H₆⁵⁺ as an even chain of six, lowest δ state: a lower bound from the local energy, built term by term

An electron moves around these fixed nuclei, with positions (x, y, z) in bohr:
  1: charge 1 at (0, 0, −10)
  2: charge 1 at (0, 0, −6)
  3: charge 1 at (0, 0, −2)
  4: charge 1 at (0, 0, 2)
  5: charge 1 at (0, 0, 6)
  6: charge 1 at (0, 0, 10)
E is the lowest level that is odd in x and y. In atomic units, without the constant repulsion between the nuclei, H = −∇²/2 + V, where V is the sum over the nuclei of −(charge)/(distance from the nucleus). The lowest such state is χ = xy times a positive function, as it has no nodes beyond those that its symmetry forces. Since ∇²χ = 0, ∇²(χf) = χΔf, where Δf = ∇²f + 2∇χ·∇f/χ.
A variational calculation with many Gaussians gives E ≈ −0.6570 (computed). The task is to prove a lower bound without a basis set.

Terms that are alike share a coefficient, and are written as sums:
  Σ_A is over nuclei 1 and 6
  Σ_B is over nuclei 2 and 5
  Σ_C is over nuclei 3 and 4
  Σ_K is over the pairs (1, 2) and (6, 5), 4.0 apart
  Σ_L is over the pairs (2, 3) and (5, 4), 4.0 apart
  Σ_M is over the pair (3, 4), 4.0 apart
Inside a sum, a is the electron's distance from the first nucleus and b from the second. So |∇a| = 1 and Δa = 6/a, and c = ∇a·∇b is the cosine of the angle between the directions to the two nuclei. Also r² = x² + y² + z².

The local energy of φ = χ exp(−S) is
  W = Hφ/φ = V + ΔS/2 − |∇S|²/2.
For any state ψ of this symmetry, integration by parts gives ⟨ψ|H − W|ψ⟩ = ∫|∇ψ − ψ∇φ/φ|²/2 ≥ 0, so E ≥ inf W (Barta's inequality). Here S must be finite inside the region. It may have cusps, but no kink across a surface, which would add a delta function to W. W is concave in the coefficients of S, so optimizing them is a convex problem with one constraint for each configuration, and only a few constraints are active. Adding a multiple of f to S changes W at the rate Δf/2 − ∇S·∇f. It can raise the best bound by at most its coefficient times the sum of these rates, weighted by the active constraints' Lagrange multipliers. Limits are for ε → 0⁺. Where W diverges, the constraint is that its leading coefficient is not negative, and the rates are those of that coefficient. The rates use the printed coefficients. Multipliers and optimized values are only computed. The multipliers add up to 1, apart from those where W diverges, and negligible ones are left out. “Proved” means that W ≥ the bound was verified for all configurations by interval arithmetic on boxes, with 1/r as a coordinate far away, and with each pole bounded through its coefficient. Proved bounds are rounded down, and the gaps and their percentages come from the bounds and E as printed.

Start with S = α Σ_A(a) + β Σ_B(a) + γ Σ_C(a), a product of orbitals on all the nuclei. W's poles at the nuclei must not be negative, so α ≥ 1/3, β ≥ 1/3 and γ ≥ 1/3. But far away all the ∇a are parallel, so |∇S|² tends to at least 4, and the best bound is only −2. S needs each cusp only near its own nucleus.

Each new term comes from a scan of simple ones, with additive constants sized from the variational calculation. Every candidate in turn is added, with all the coefficients roughly optimized, and one is picked by how close its bound comes to the computed E, with a penalty for a long formula. The other candidates shown are sampled afterwards, favouring those that gain, but leaving out any that beat it or nearly tie. Pairs of the candidates shown are tried too, though some may be skipped. A pair is kept only if it looks clearly better than those tried that include the term picked and have no tiny coefficient. The search also tries dropping a term that it added earlier, or changing any additive constant in it. These tries are reported only when they are adopted.

Round 1. About 180 candidates are tried for a term δf, including these:
  f = z²/(5 + r²), Δf = 2/(5 + r²) − 22z²/(5 + r²)² + 8r²z²/(5 + r²)³.
  f = Σ_K(ln(a + b)), Δf = Σ_K(6/(a(a + b)) + 6/(b(a + b)) − 2(1 + c)/(a + b)²).
  f = Σ_M(1/(a² + b²)), Δf = Σ_M(−28/(a² + b²)² + 8a²/(a² + b²)³ + 8b²/(a² + b²)³ + 16abc/(a² + b²)³).
  f = ln(Σ_A(exp(−0.25a)) + Σ_B(exp(−0.25a)) + 2 Σ_C(exp(−0.25a))).
With all the coefficients optimized again:
  f | best δ | bound
  z²/(5 + r²) | no gain (meaning under about 1% of what is left to gain)
  Σ_K(ln(a + b)) | 4.4 | −0.6973
  Σ_M(1/(a² + b²)) | no gain
  ln(Σ_A(exp(−0.25a)) + Σ_B(exp(−0.25a)) + 2 Σ_C(exp(−0.25a))) | −2.3 | −0.6594
Keep ln(Σ_A(exp(−0.25a)) + Σ_B(exp(−0.25a)) + 2 Σ_C(exp(−0.25a))), so that S = α Σ_A(a) + β Σ_B(a) + γ Σ_C(a) + δ ln(Σ_A(exp(−0.25a)) + Σ_B(exp(−0.25a)) + 2 Σ_C(exp(−0.25a))).
With δ = −2.34, γ = 0.014, β = 0.108 and α = 0.093, E ≥ −0.6595 is proved, which leaves a gap of 0.0025 to the computed E.
At the optimum, the active constraints are:
  (1) (3.65, 0, 1.71), 3.7 from nucleus 4: multiplier 0.74
  (2) (4.3, 0, 4.3), 4.6 from nucleus 5: multiplier 0.2
  (3) (0, 0, 14.3), 4.3 from nucleus 6: multiplier 0.06

Round 2. About 150 candidates are tried for a term ηf, including these:
  f = Σ_B(a²/(10 + a)), Δf = Σ_B(14/(10 + a) − 10a/(10 + a)² + 2a²/(10 + a)³).
  f = Σ_A(√(20 + a²)), Δf = Σ_A(7/√(20 + a²) − a²/((20 + a²)√(20 + a²))).
  f = Σ_L(ln(a + b)), Δf = Σ_L(6/(a(a + b)) + 6/(b(a + b)) − 2(1 + c)/(a + b)²).
  f = Σ_K((a − b)²/(a + b)²), Δf = Σ_K(12(a − b)/(a(a + b)²) − 12(a − b)/(b(a + b)²) + 4(1 − c)/(a + b)² − 12(a − b)²/(a(a + b)³) − 12(a − b)²/(b(a + b)³) + 12(1 + c)(a − b)²/(a + b)⁴).
  f = Σ_A(1/(20 + a²)), Δf = Σ_A(8a²/(20 + a²)³ − 14/(20 + a²)²).
With all the coefficients optimized again:
  f | rates at (1), (2), (3) | weighted sum | best η | bound
  Σ_B(a²/(10 + a)) | 0.136, −0.0757, −1.21 | 0.013 | 0.11 | −0.65887
  Σ_A(√(20 + a²)) | 0.111, −0.0330, −1.05 | 0.013 | 0.13 | −0.65844
  Σ_L(ln(a + b)) | 0.0095, −0.047, −0.12 | −0.0096 | −0.12 | −0.65832
  Σ_K((a − b)²/(a + b)²) | 0.00080, 0.0082, 0.0068 | 0.0026 | 0.017 | −0.65936
  Σ_A(1/(20 + a²)) | 0.000075, −0.000011, 0.0026 | 0.00021 | 6.5 | −0.65835
Keep Σ_L(ln(a + b)), so that S = α Σ_A(a) + β Σ_B(a) + γ Σ_C(a) + δ ln(Σ_A(exp(−0.25a)) + Σ_B(exp(−0.25a)) + 2 Σ_C(exp(−0.25a))) + η Σ_L(ln(a + b)).
With η = −0.12, δ = −2.53, γ = 0.012, β = 0.115 and α = 0.0775, E ≥ −0.65835 is proved, which leaves a gap of 0.0014.
At the optimum, the active constraints are:
  (1) (4.47, 0, 3.49), 4.7 from nucleus 4: multiplier 0.74
  (2) (2.6, 0, 0), 3.3 from nuclei 3 and 4: multiplier 0.21
  (3) (0, 0, 15.1), 5.1 from nucleus 6: multiplier 0.03
  (4) (0, 0, 3.8), 1.8 from nucleus 4: multiplier 0.02

Round 3. About 140 candidates are tried for a term ζf, including these:
  f = Σ_K(ab/(10 + a + b)), Δf = Σ_K(6a/(b(10 + a + b)) + 6b/(a(10 + a + b)) + 2c/(10 + a + b) − 2a(4 + c)/(10 + a + b)² − 2b(4 + c)/(10 + a + b)² + 4ab(1 + c)/(10 + a + b)³).
  f = Σ_A(√(20 + a²)).
  f = Σ_K(ab/(5 + a + b)), Δf = Σ_K(6a/(b(5 + a + b)) + 6b/(a(5 + a + b)) + 2c/(5 + a + b) − 2a(4 + c)/(5 + a + b)² − 2b(4 + c)/(5 + a + b)² + 4ab(1 + c)/(5 + a + b)³).
  f = Σ_A(1/(20 + a²)).
The rates are left out, because not all their weighted sums are reliable.
With all the coefficients optimized again:
  f | best ζ | bound
  Σ_K(ab/(10 + a + b)) | 0.18 | −0.65816
  Σ_A(√(20 + a²)) | 0.13 | −0.65779
  Σ_K(ab/(5 + a + b)) | 0.12 | −0.65825
  Σ_A(1/(20 + a²)) | 5.5 | −0.65776
Keep Σ_A(1/(20 + a²)), so that S = α Σ_A(a) + β Σ_B(a) + γ Σ_C(a) + δ ln(Σ_A(exp(−0.25a)) + Σ_B(exp(−0.25a)) + 2 Σ_C(exp(−0.25a))) + η Σ_L(ln(a + b)) + ζ Σ_A(1/(20 + a²)).
With ζ = 5.5, η = −0.104, δ = −2.57, γ = 0.0049, β = 0.108 and α = 0.0974, E ≥ −0.6578 is proved, which leaves a gap of 0.00080.
At the optimum, the active constraints are:
  (1) (5.1, 0, 3.3), 5.3 from nucleus 4: multiplier 0.674
  (2) (2.3, 0, 0), 3.0 from nuclei 3 and 4: multiplier 0.24
  (3) (2.3, 0, 5.7), 2.3 from nucleus 5: multiplier 0.07
  (4) (0, 0, 4.1), 1.9 from nucleus 5: multiplier 0.01
  (5) (0, 0, 17.8), 7.8 from nucleus 6: multiplier 0.006

Round 4. About 140 candidates are tried for a term κf, including these:
  f = Σ_M(ln(20 + (a − b)²)), Δf = Σ_M(12(a − b)/(a(20 + (a − b)²)) − 12(a − b)/(b(20 + (a − b)²)) + 4(1 − c)/(20 + (a − b)²) + 8(a − b)²(c − 1)/(20 + (a − b)²)²).
  f = Σ_K((a − b)²/(a + b)²).
  f = 1/(20 + r²), Δf = 8r²/(20 + r²)³ − 14/(20 + r²)².
  f = Σ_L(ab/(a + b)), Δf = Σ_L(6a/(b(a + b)) + 6b/(a(a + b)) + 2c/(a + b) − 2a(4 + c)/(a + b)² − 2b(4 + c)/(a + b)² + 4ab(1 + c)/(a + b)³).
  f = Σ_M(ln(50 + (a − b)²)), Δf = Σ_M(12(a − b)/(a(50 + (a − b)²)) − 12(a − b)/(b(50 + (a − b)²)) + 4(1 − c)/(50 + (a − b)²) + 8(a − b)²(c − 1)/(50 + (a − b)²)²).
  f = ln(Σ_A(exp(−0.25a)) + 2 Σ_B(exp(−0.25a)) + Σ_C(exp(−0.25a))).
With all the coefficients optimized again:
  f | rates at (1), (2), (3), (4), (5) | weighted sum | best κ | bound
  Σ_M(ln(20 + (a − b)²)) | 0.00044, 0.086, −0.047, −0.21, −0.0085 | 0.015 | 0.011 | −0.65764
  Σ_K((a − b)²/(a + b)²) | 0.0069, −0.0069, −0.026, −0.26, 0.0051 | −0.0014 | no gain
  1/(20 + r²) | 0.0013, −0.0059, 0.00048, −0.0024, 0.00030 | −0.00053 | −0.79 | −0.65757
  Σ_L(ab/(a + b)) | −0.20, 0.56, 0.25, 0.62, −0.86 | 0.018 | 0.016 | −0.65764
  Σ_M(ln(50 + (a − b)²)) | 0.0013, 0.034, −0.025, −0.11, −0.0046 | 0.0062 | 0.032 | −0.65762
  ln(Σ_A(exp(−0.25a)) + 2 Σ_B(exp(−0.25a)) + Σ_C(exp(−0.25a))) | 0.042, −0.084, −0.12, −0.29, 0.18 | −0.0021 | −0.13 | −0.65759
Keep 1/(20 + r²), so that S = α Σ_A(a) + β Σ_B(a) + γ Σ_C(a) + δ ln(Σ_A(exp(−0.25a)) + Σ_B(exp(−0.25a)) + 2 Σ_C(exp(−0.25a))) + η Σ_L(ln(a + b)) + ζ Σ_A(1/(20 + a²)) + κ/(20 + r²).
With κ = −0.8, ζ = 7, η = −0.107, δ = −2.57, γ = −0.0027, β = 0.118 and α = 0.0966, E ≥ −0.65759 is proved, which leaves a gap of 0.00059.
At the optimum, the active constraints are:
  (1) (5.4, 0, 3), 5.5 from nucleus 4: multiplier 0.522
  (2) (2.9, 0, 1.5), 2.9 from nucleus 4: multiplier 0.39
  (3) (2.6, 0, 6.1), 2.6 from nucleus 5: multiplier 0.07
  (4) (0, 0, 3.5), 1.5 from nucleus 4: multiplier 0.01
  (5) (0, 0, 18.5), 8.5 from nucleus 6: multiplier 0.008

Round 5. About 120 candidates are tried for a term νf, including these:
  f = Σ_K(ln(a² + b²)), Δf = Σ_K(28/(a² + b²) − 4a²/(a² + b²)² − 4b²/(a² + b²)² − 8abc/(a² + b²)²).
  f = Σ_K(ab/(1 + a + b)), Δf = Σ_K(6a/(b(1 + a + b)) + 6b/(a(1 + a + b)) + 2c/(1 + a + b) − 2a(4 + c)/(1 + a + b)² − 2b(4 + c)/(1 + a + b)² + 4ab(1 + c)/(1 + a + b)³).
  f = Σ_L((a − b)³), Δf = Σ_L(−18a²/b + 66a + 18b²/a − 66b − 12ac + 12bc).
  f = ln(Σ_A(exp(−0.3a)) + 2 Σ_B(exp(−0.3a)) + Σ_C(exp(−0.3a))).
  f = Σ_M(1/(a + b)), Δf = Σ_M(−6/(a(a + b)²) − 6/(b(a + b)²) + 4(1 + c)/(a + b)³).
The rates are left out, because not all their weighted sums are reliable.
With all the coefficients optimized again:
  f | best ν | bound
  Σ_K(ln(a² + b²)) | 0.066 | −0.65750
  Σ_K(ab/(1 + a + b)) | −0.059 | −0.65748
  Σ_L((a − b)³) | 0.000050 | −0.65754
  ln(Σ_A(exp(−0.3a)) + 2 Σ_B(exp(−0.3a)) + Σ_C(exp(−0.3a))) | no gain
  Σ_M(1/(a + b)) | 0.023 | −0.65755
Keep Σ_K(ab/(1 + a + b)), so that S = α Σ_A(a) + β Σ_B(a) + γ Σ_C(a) + δ ln(Σ_A(exp(−0.25a)) + Σ_B(exp(−0.25a)) + 2 Σ_C(exp(−0.25a))) + η Σ_L(ln(a + b)) + ζ Σ_A(1/(20 + a²)) + κ/(20 + r²) + ν Σ_K(ab/(1 + a + b)).
With ν = −0.06, κ = −1, ζ = 8, η = −0.09, δ = −2.56, γ = −0.0056, β = 0.1432 and α = 0.104, E ≥ −0.6575 is proved, which leaves a gap of 0.00050.

In all, S = 0.104 Σ_A(a) + 0.1432 Σ_B(a) − 0.0056 Σ_C(a) − 2.56 ln(Σ_A(exp(−0.25a)) + Σ_B(exp(−0.25a)) + 2 Σ_C(exp(−0.25a))) − 0.09 Σ_L(ln(a + b)) + 8 Σ_A(1/(20 + a²)) − 1/(20 + r²) − 0.06 Σ_K(ab/(1 + a + b))
gives E ≥ −0.6575. The gap is 0.076% of the binding energy, −E.